A one-dimensional cluster ABC with contact forces

The real line holds one particle A of mass 2, one particle B of mass 2 and one particle C of mass 5. H = Σpᵢ²/2mᵢ + Σgᵢⱼδ(xᵢ − xⱼ) over three pairs (ħ = 1), where g(AB) = −4, g(AC) = −1 and g(BC) = −2. Is ABC stable, and where is the bottom E of its spectrum?

Decimal bounds, including those on the margin of stability, are rounded outwards (lower ones down, upper ones up). Percentages come from the printed bounds.

A pair of reduced mass μ has the cusp exp(−κ|x|), with κ = −μg: κ(AB) = 4 × 1 = 4, κ(AC) = 1 × 10/7 = 10/7 and κ(BC) = 2 × 10/7 = 20/7. So AB is bound at −½ × 4 × 4 = −8, AC is bound at −½ × 10/7 × 1 = −5/7 and BC is bound at −½ × 20/7 × 2 = −20/7.

Hall–Post: the internal kinetic energy is the sum of the pairs' relative ones with weights (mᵢ + mⱼ)/9, and each weight divides that pair's energy. That gives E ≥ −8/(4/9) − (5/7)/(7/9) − (20/7)/(7/9) = −1107/49 ≥ −22.5919.

Barta: E is at least the least Hψ/ψ of any positive ψ. The product ψ of the three cusps cancels every δ, and decays in each gap at the rate a = Σκ of the pairs spanning it. With vᵢ = −∂ᵢ ln ψ/mᵢ, the three orderings up to reflection have
ordering | a | v | Hψ/ψ = −Σ½mv² | probability
ABC | 38/7, 30/7 | −19/7, 4/7, 6/7 | −361/49 − 16/49 − 90/49 = −467/49 | 12/29
ACB | 38/7, 48/7 | −19/7, −2/7, 24/7 | −361/49 − 10/49 − 576/49 = −947/49 | 15/58
BAC | 48/7, 30/7 | −24/7, 9/7, 6/7 | −576/49 − 81/49 − 90/49 = −747/49 | 19/58
The least value, in ACB, proves E ≥ −947/49 ≥ −19.3266. The probabilities go as 1/Πa, and averaging gives E ≤ −2829/203 ≤ −13.9359.

The v need not be a gradient. Squaring ∂ᵢ + mᵢvᵢ proves E ≥ −max Σ½mv² whenever the separation speeds of two neighbours, before and after their exchange, add up to at least −2g: 8 for AB, 2 for AC and 4 for BC. The optimum rounds to this, with v reversed and negated in mirror images.
ordering | v | Σ½mv²
ABC | −3.29, 0.37, 1.16 | 14.325
ACB | −2.33, −0.25, 2.96 | 14.34675
BAC | −3.33, 1.01, 0.93 | 14.27125
In ABC, for instance, AB has 3.66 + 4.34 = 8 with BAC and BC has 0.79 + 3.21 = 4 with ACB. Hence E ≥ −14.34675.

For an upper bound, let the rate in a gap depend freely on the two groups that it separates: a = 5.7 for A–BC, 6.6 for B–AC and 4.9 for C–AB.
ordering | probability | v | Σ½mv² | contacts Σga
ABC | 0.3837 | −2.85, 0.4, 0.98 | 10.68 | −22.8 − 9.8 = −32.6
ACB | 0.2849 | −2.85, −0.18, 3.3 | 19.09 | −5.7 − 13.2 = −18.9
BAC | 0.3314 | −3.3, 0.85, 0.98 | 14.01 | −26.4 − 4.9 = −31.3
The unrounded entries give E ≤ −14.0833, and sums of 3, 8 and 24 such functions give −14.1185, −14.1638 and −14.1745 (0.63 s).

Against E ≤ −14.1745, relative gaps are 59% for Hall–Post, 36% for Barta and 0.99% for the unrounded v, whose bound is −14.3144 (8 ms). Uncertified, the optimum's multipliers (and the trial state) give probability 0.337 (0.366) to ABC, 0.331 (0.328) to BAC and 0.332 (0.306) to ACB, while ⟨δ⟩ is 4.42 (4.39) for AB, 3.09 (3.20) for AC and 3.92 (3.80) for BC.

Thresholds are −8 for C + AB, −20/7 for A + BC and −5/7 for B + AC. So ABC is stable, by at least 6.1745 and at most 6.3144, against C + AB.